Ising model on the compressed body-centred tetragonal lattice, with J₁, J₂, J₄, J₅, J₆ and J₆′

The infinite compressed body-centred tetragonal lattice consists of the integer points (x, y, z) with all three coordinates even or all odd, with metric R² = 2x² + 2y² + z². Each site has a spin σ = ±1, and H = Σ J σᵢσⱼ, counting each pair once, with couplings labelled by symmetry class.

class | R² | example | pairs per site
1 | 4 | (0,0,0) to (0,0,2) | 1
2 | 5 | (0,0,0) to (1,1,1) | 4
4 | 12 | (0,0,0) to (2,0,2) | 4
5 | 13 | (0,0,0) to (1,1,3) | 4
6 | 16 | (0,0,0) to (2,2,0), Δz = 0 | 2
6′ | 16 | (0,0,0) to (0,0,4), Δz = ±4 | 1

Bound the ground-state energy per site, E₀, for (J₁, J₂, J₄, J₅, J₆, J₆′) = (4, −3, 1, 1, −1, −1), (3, −1, 1, 1, 1, −1), (3, 1, 1, −1, 1, 1), (4, 1, −2, −2, −1, −2) and (3, 1, 1, 1, −1, 1).

With spatial averages C = ⟨σᵢσⱼ⟩, the energy per site is E = J₁C₁ + 4J₂C₂ + 4J₄C₄ + 4J₅C₅ + 2J₆C₆ + J₆′C₆′. An inequality that holds in every state of a small cluster can be averaged over all the cluster's symmetry images. That makes it a linear constraint on these moments in any configuration, periodic or not. Below, a, b, c, … are the values on a cluster's sites, in order, and brackets give the classes of their pairs. Each step adds a constraint that the last optimum violates, and minimizes E again. The steps were picked from a wider search, with the final certificate known.

For (4, −3, 1, 1, −1, −1), E = 4C₁ − 12C₂ + 4C₄ + 4C₅ − 2C₆ − C₆′. Term by term, E ≥ −27 at the moments (C₁, C₂, C₄, C₅, C₆, C₆′) = (−1, 1, −1, −1, 1, 1).
On the triangle a (0,0,0), b (1,1,1), c (2,0,2) [ab, bc in class 2; ac in 4], ⟨(a−b+c)²⟩ = 3 − 4C₂ + 2C₄ ≥ 1, as the sum is odd, so L₁ = 1 − 2C₂ + C₄ ≥ 0. It was −2 at the last optimum; now linear programming gives E ≥ −19 at (−1, 1, 1, −1, 1, 1).
On the triangle a (0,0,−2), b (2,0,0), c (1,1,1) [bc in 2; ab in 4; ac in 5], (a−b+c)² ≥ 1 gives L₂ = 1 − C₂ − C₄ + C₅ ≥ 0. It was −2; now E ≥ −49/3 at (−1, 1/3, −1/3, −1, 1, 1).
On (0,0,0), (1,1,1), (0,0,4) [ab in 2; bc in 5; ac in 6′], (b+c−a)² ≥ 1 gives L₃ = 1 − C₂ + C₅ − C₆′ ≥ 0. It was −4/3; now E ≥ −15 at (−1, 1/3, −1/3, −1, 1, −1/3).
On (0,0,−2), (0,0,0), (0,0,2) [ab, bc in 1; ac in 6′], (a+b+c)² ≥ 1 gives L₄ = 1 + 2C₁ + C₆′ ≥ 0. It was −4/3; now E ≥ −37/3 at (−1/3, 1/3, −1/3, −1, 1, −1/3).
The certificate is E + 37/3 = (13/3)L₁ + (1/3)L₂ + 3L₃ + 2L₄ + (2/3)(1 + C₅) + 2(1 − C₆), in which no term is negative. From above, a search of periodic cells suggests σ = −1 only where z ≡ 0, 1, 2 mod 6 (6-site cell). Per cell 4 of 6, 8 of 24, 16 of 24, 24 of 24, 0 of 12 and 4 of 6 pairs are antiparallel, which matches the optimum, so E₀ = −37/3.
Relative to the ordering energy (a uniformly random configuration’s energy minus this one’s), 37/3, the gap went 119%, 54%, 32%, 22%, 0, and dropping one constraint reopens it to 70% (L₁), 5.4% (L₂), 32% (L₃) or 22% (L₄). For general couplings the multipliers are (8J₄ + 2J₆′ − J₁ − 8J₂)/6 on L₁, (2J₆′ − J₁ − 8J₂ − 16J₄)/6 on L₂, (J₁ − 2J₆′)/2 on L₃, J₁/2 on L₄, (4J₂ + 8J₄ + 12J₅ + 2J₆′ − J₁)/3 on (1 + C₅) and −2J₆ on (1 − C₆). Varying J₄ alone, the proof holds for 3/4 ≤ J₄ ≤ 9/8.

For (3, −1, 1, 1, 1, −1), E = 3C₁ − 4C₂ + 4C₄ + 4C₅ + 2C₆ − C₆′. With L₁ to L₄, E ≥ −23/2 at (−1/2, 0, −1, −1, −1, 0).
On (0,0,0), (2,2,0), (1,1,3) [ac, bc in 5; ab in 6], (a+b+c)² ≥ 1 gives L₅ = 1 + 2C₅ + C₆ ≥ 0. It was −2; now E ≥ −10 at (−1, 0, −1, 0, −1, 1).
On (2,0,0), (0,2,0), (0,0,2) [ac, bc in 4; ab in 6], (a+b+c)² ≥ 1 gives L₆ = 1 + 2C₄ + C₆ ≥ 0. It was −2; now E ≥ −15/2 at (−1/2, 0, −1, −1, 1, 0).
On the sites of L₂, (a+b+c)² ≥ 1 gives L₇ = 1 + C₂ + C₄ + C₅ ≥ 0. It was −1; now E ≥ −36/5 at (−3/5, 1/5, −3/5, −3/5, 1/5, 1/5).
On a (1,1,−1), b (0,0,0), c (2,2,0), d (2,0,2), e (0,2,2) [ab, ac in 2; bd, be, cd, ce in 4; ad, ae in 5; bc, de in 6], ⟨(a+b+c+d+e)²⟩ = 5 + 4C₂ + 8C₄ + 4C₅ + 4C₆ ≥ 1, so L₈ = 1 + C₂ + 2C₄ + C₅ + C₆ ≥ 0. It was −2/5; now E ≥ −7 at (−2/3, 1/3, −1/3, −1/3, −1/3, 1/3).
On (0,0,0), (1,1,1), (0,0,2) [ac in 1; ab, bc in 2], (a−b+c)² ≥ 1 gives L₉ = 1 + C₁ − 2C₂ ≥ 0. It was −1/3; now E ≥ −13/2 at (−1/2, 1/4, −1/2, −3/4, 1/2, 0).
The certificate is E + 13/2 = (1/2)L₁ + (7/4)L₃ + (3/4)L₄ + (1/4)L₅ + (7/4)L₈ + (3/2)L₉. Take σ = −1 only where x + 3z ≡ 0, 2, 4, 6 mod 16 (8-site cell). Per cell 6 of 8, 12 of 32, 24 of 32, 28 of 32, 4 of 16 and 4 of 8 pairs are antiparallel, which matches the optimum, so E₀ = −13/2.
Relative to the ordering energy, 13/2, the gap went 77%, 54%, 15%, 11%, 7.7%, 0, and dropping one constraint reopens it to 15% (L₃), 2.6% (L₄), 2.6% (L₅), 11% (L₈) or 7.7% (L₉). Dropping just L₁ costs nothing. As C₁ = −1/2 − (1/2)L₁ + (1/4)L₃ + (1/4)L₄ − (1/4)L₅ + (1/4)L₈ + (1/2)L₉, any configuration within ε of E₀ has −1/2 − ε ≤ C₁ ≤ −1/2 + (1/3)ε.

For (3, 1, 1, −1, 1, 1), E = 3C₁ + 4C₂ + 4C₄ − 4C₅ + 2C₆ + C₆′. With L₁ to L₉, E ≥ −12 at (−1, −1, −1, 1, 1, 1).
On the sites of L₁, (a+b+c)² ≥ 1 gives L₁₀ = 1 + 2C₂ + C₄ ≥ 0. It was −2; now E ≥ −10 at (−1, −1/2, 0, 1, −1, 1).
On the sites of L₅, (a+b−c)² ≥ 1 gives L₁₁ = 1 − 2C₅ + C₆ ≥ 0. It was −2; now E ≥ −8 at (−1, 0, −1, 1, 1, 1).
On the sites of L₃, (a+b−c)² ≥ 1 gives L₁₂ = 1 + C₂ − C₅ − C₆′ ≥ 0. It was −1; now E ≥ −15/2 at (−1/2, 0, −1, 1, 1, 0).
On (0,0,−2), (2,0,0), (0,0,2) [ab, bc in 4; ac in 6′], (a+b+c)² ≥ 1 gives L₁₃ = 1 + 2C₄ + C₆′ ≥ 0. It was −1; now E ≥ −34/5 at (−3/5, −1/5, −3/5, 3/5, 1/5, 1/5).
On the sites of L₈, ⟨(b+c+d+e−a)²⟩ = 5 − 4C₂ + 8C₄ − 4C₅ + 4C₆ ≥ 1, so L₁₄ = 1 − C₂ + 2C₄ − C₅ + C₆ ≥ 0. It was −2/5; now E ≥ −13/2 at (−1/2, −1/4, −1/2, 3/4, 1/2, 0).
The certificate is E + 13/2 = (3/2)L₄ + 2L₁₀ + (5/4)L₁₁ + (3/4)L₁₂ + (1/4)L₁₃ + (3/4)L₁₄. Take σ = −1 only where 3x − z ≡ 0, 2, 6, 12 mod 16 (8-site cell). Per cell 6 of 8, 20 of 32, 24 of 32, 4 of 32, 4 of 16 and 4 of 8 pairs are antiparallel, which matches the optimum, so E₀ = −13/2.
Relative to the ordering energy, 13/2, the gap went 85%, 54%, 23%, 15%, 4.6%, 0, and dropping one constraint reopens it to 23% (L₄), 27% (L₁₀), 35% (L₁₁), 11% (L₁₂), 1.5% (L₁₃) or 4.6% (L₁₄). For general couplings the multipliers are J₁/2 on L₄, 2J₂ + 2J₅ + 2J₆ on L₁₀, (2J₂ + 2J₆ + 2J₆′ − J₁ − 4J₄ − 6J₅)/4 on L₁₁, (J₁ − 2J₂ + 4J₄ − 10J₅ − 10J₆ − 2J₆′)/4 on L₁₂, (4J₄ + 2J₆′ − J₁ − 2J₂ − 10J₅ − 10J₆)/4 on L₁₃ and (J₁ − 2J₂ + 4J₄ + 6J₅ + 6J₆ − 2J₆′)/4 on L₁₄. Varying J₅ alone, the proof holds for −3/2 ≤ J₅ ≤ −9/10. Below −3/2 the structure is beaten by σ = −1 only where z ≡ 0 mod 3 (3-site cell), with moments (−1/3, −1/3, −1/3, 1, 1, −1/3).

For (4, 1, −2, −2, −1, −2), E = 4C₁ + 4C₂ − 8C₄ − 8C₅ − 2C₆ − 2C₆′. With L₁ to L₁₄, E ≥ −20 at (−3/5, 1/5, 1, 1, 1, 1/5).
On the sites of L₂, (b+c−a)² ≥ 1 gives L₁₅ = 1 + C₂ − C₄ − C₅ ≥ 0. It was −4/5; now E ≥ −16 at (−1, 0, 1, 0, 1, 1).
The certificate is E + 16 = L₄ + 2L₉ + 3L₁₂ + 5L₁₅ + 3(1 − C₄) + 2(1 − C₆). Take σ = −1 only where x + y + z ≡ 0, 1 mod 4 (4-site cell). Per cell 4 of 4, 8 of 16, 0 of 16, 8 of 16, 0 of 8 and 0 of 4 pairs are antiparallel, which matches the optimum, so E₀ = −16.
Relative to the ordering energy, 16, the gap went 25%, 0, and dropping one constraint reopens it to 25% (L₉) or 25% (L₁₅). Dropping just L₄ or L₁₂ costs nothing. The simpler choice of σ = +1 everywhere has moments (1, 1, 1, 1, 1, 1), so the certificate's nonzero term is L₄ = 4, and it lies 4 above the lower bound.

For (3, 1, 1, 1, −1, 1), E = 3C₁ + 4C₂ + 4C₄ + 4C₅ − 2C₆ + C₆′. With L₁ to L₁₅, E ≥ −8 at (−1, −1, 1, −1, 1, 1).
The certificate is E + 8 = L₄ + 4L₇ + (1 + C₁) + 2(1 − C₆). Take σ = −1 only where z ≡ 0, 1 mod 4 (4-site cell). Per cell 4 of 4, 8 of 16, 16 of 16, 8 of 16, 0 of 8 and 0 of 4 pairs are antiparallel, and the moments are (−1, 0, −1, 0, 1, 1), so E₀ = −8.
Relative to the ordering energy, 8, dropping one constraint reopens the gap to 25% (L₄) or 29% (L₇). The simpler choice of σ = −1 only where x ≡ 0 mod 2 (2-site cell) has moments (1, −1, 1, −1, 1, 1), so the certificate's nonzero terms are L₄ = 4 and 1 + C₁ = 2, and it lies 4 + 2 = 6 above the lower bound.

The searches whose results were kept took 0.03 s, with candidate clusters and inequalities already listed.